The best shape of cluster for the Hubbard model on the square lattice of plaquettes at n = 1/4

Spin-½ electrons move on an infinite two-dimensional lattice with sites A, B, C and D in each cell. Each cell's bonds, with the far end's cell offset in brackets, are of two types:
  α (in plaquettes): A–B, A–C, B–D, C–D, with t = 1
  β (between plaquettes): B–A(1,0), D–C(1,0), C–A(0,1), D–B(0,1), with t = 0.7
Each site has four bonds.

  H = −Σ_bonds t T_ij + Σ_sites U d_i,

with T_ij = Σ_σ (c†_iσ c_jσ + h.c.), n_i = n_i↑ + n_i↓ and d_i = n_i↑ n_i↓. Here U = 3. There are n = 1/4 electrons per site, or 1 per cell, and e is the ground-state energy per site.

Which of these clusters of five sites gives the highest lower bound on e? Sites are named by position, so B10 is site B of cell (1,0).
  (a) B01 C10 A11 B11 A21
  (b) B00 D00 A01 B01 A10
  (c) A00 B00 D00 B01 C10
  (d) A01 B01 D01 C10 A11
  (e) B00 C00 D00 B01 C10
  (f) A00 B00 D00 A10 B10
  (g) B00 D00 B01 A10 C10
  (h) A00 B00 D00 A10 C10
  (i) A00 B00 C00 D00 A01

Bounds are rounded outwards (lower ones down, upper ones up). Gaps come from the printed numbers.

Averaging a ground state over the lattice's symmetries keeps its energy and gives equivalent terms equal means. All sites are equivalent. So if a cluster operator h has the same total coefficient, for each type of term, as one cell of H − μ Σ n_i, then 4e − μ = ⟨h⟩, which is at least the lowest level λ of h over all sectors of particle number and Sᶻ. Each bound has its own best μ, and a cluster's means refer to a mixture of the lowest states of h with the right density. A cell has four α bonds and four β bonds, so with the sites numbered as listed, equal weights are:
cluster | bonds | shape | weight of a bond (α, β) | of a site
(a) | α 34, β 13 23 45 | tree | 4, 4/3 | 4/5
(b) | α 12 34, β 15 24 | path | 2, 2 | 4/5
(c) | α 12 23, β 34 35 | tree | 2, 2 | 4/5
(d) | α 12 23, β 25 45 | tree | 2, 2 | 4/5
(e) | α 13 23, β 34 35 | star | 2, 2 | 4/5
(f) | α 12 23 45, β 24 | tree | 4/3, 4 | 4/5
(g) | α 12 45, β 14 23 25 | 4-ring, one dangling site | 2, 4/3 | 4/5
(h) | α 12 23 45, β 24 35 | 4-ring, one dangling site | 4/3, 2 | 4/5
(i) | α 12 13 24 34, β 35 | 4-ring, one dangling site | 1, 4 | 4/5

Upper bounds come from trial states. Uncorrelated sites, filled at random so as to minimize just the on-site terms, have energy 0. A Hartree–Fock state with no appreciable local spins and about equal densities on all sites gives e ≤ −0.6533. Separate strips holding 7/8 of the bonds, in matrix-product states of bond dimension 50, give e ≤ −0.6287. A gap is the distance from a lower bound to −0.6533, relative to the energy 0.6533 gained over the uncorrelated sites.

Each bound is at its best μ. N lists the particle numbers in one optimal mixture, with uncertified probabilities.
cluster | equal weights | optimized weights | gap | N | seconds
(a) | −1.2865 | −0.8304 | 27% | 1 (0.75), 2 (0.25) | 0.1
(b) | −0.8977 | −0.8304 | 27% | 1 (0.75), 2 (0.25) | <0.1
(c) | −0.9737 | −0.8289 | 27% | 1 (0.75), 2 (0.25) | <0.1
(d) | −0.9711 | −0.8295 | 27% | 1 (0.75), 2 (0.25) | 0.1
(e) | −1.0389 | −0.8280 | 27% | 1 (0.75), 2 (0.25) | <0.1
(f) | −1.0684 | −0.8290 | 27% | 1 (0.75), 2 (0.25) | <0.1
(g) | −0.9137 | −0.8291 | 27% | 1 (0.75), 2 (0.25) | <0.1
(h) | −0.8827 | −0.8282 | 27% | 1 (0.75), 2 (0.25) | <0.1
(i) | −0.9613 | −0.8290 | 27% | 1 (0.75), 2 (0.25) | <0.1

Cluster (e) is best after optimization, while with equal weights (h) is best. More bonds do not settle it: (g) has 5, against 4 in (e). Reweighting helps (a) most, by 0.4561.

The weights of (a), at μ = −2.99, round to
  h = −4 T_34 − 1.88(T_13 + T_23)/2 − 0.92 T_45 + 2.63(d_1 + d_2)/2 + 4.74 d_3 + 3.4 d_4 + 1.23 d_5 + 1.35(n_1 + n_2)/2 + 5.41 n_3 + 4.53 n_4 + 0.67 n_5.
With 0, 1, 2, … electrons the lowest levels are about 0.00, −0.331, −0.333, 0.37, 1.36, 2.94, 4.81, 7.73, 11.25, 22.60, 35.92. The proved minimum gives e ≥ [−0.3329 − 2.99]/4 ≥ −0.8308. A separate certificate, not shown, has less rounded coefficients, and its own minimum over all particle numbers gives −0.8304.

For (e), at μ = −2.95, h is the sum over rows of the coefficient times the average of the operators.
operators | equal share | mean at equal shares (uncertified) | optimized coefficient, rounded
d_i, total 12:
  d_1, d_2 | 2/5 | 0.005 | 3.24
  d_3 | 1/5 | 0.04 | 5.9
  d_4, d_5 | 2/5 | 0.001 | 2.86
n_i, total 11.8:
  n_1, n_2 | 2/5 | 0.22 | 3.37
  n_3 | 1/5 | 0.60 | 6.22
  n_4, n_5 | 2/5 | 0.11 | 2.21
The terms that leave no choice add −4(T_13 + T_23)/2 − 2.8(T_34 + T_35)/2.
The levels are about 0.00, −0.362, −0.363, 0.94, 2.56, 4.72, 7.21, 9.97, 13.16, 22.31, 35.60. The proved minimum gives e ≥ [−0.3629 − 2.95]/4 ≥ −0.8283. A separate certificate with less rounded coefficients gives −0.8280. Equal weights let ⟨n_3⟩ exceed ⟨n_4⟩ by 0.49, and the optimum brings both to about 0.25.

The gap 0.1747 of (e) splits among the terms of H by the difference of their uncertified means:
term | coefficient per site | mean in the bound | in the best trial state | part of the gap
T_ij on α bonds | −1 | 0.49729 | 0.44691 | 0.0504
T_ij on β bonds | −0.7 | 0.49508 | 0.36189 | 0.0932
d_i | 3 | 0.00529 | 0.01562 | 0.0310
These approximate parts add up to 0.1746.

Two shapes can share H, each adding its own λ. Pairing (e) with (a), (b), (c), (d), (f), (g), (h) or (i) gains nothing at this precision.

Result: −0.8280 ≤ e ≤ −0.6533, a gap of 27%. The lower bound comes from the separate certificate for cluster (e).

With U tripled, the optimized bounds become (a) −0.8171, (b) −0.8171, (c) −0.8120, (d) −0.8142, (e) −0.8084, (f) −0.8123, (g) −0.8127, (h) −0.8092 and (i) −0.8123, so the lead is unchanged.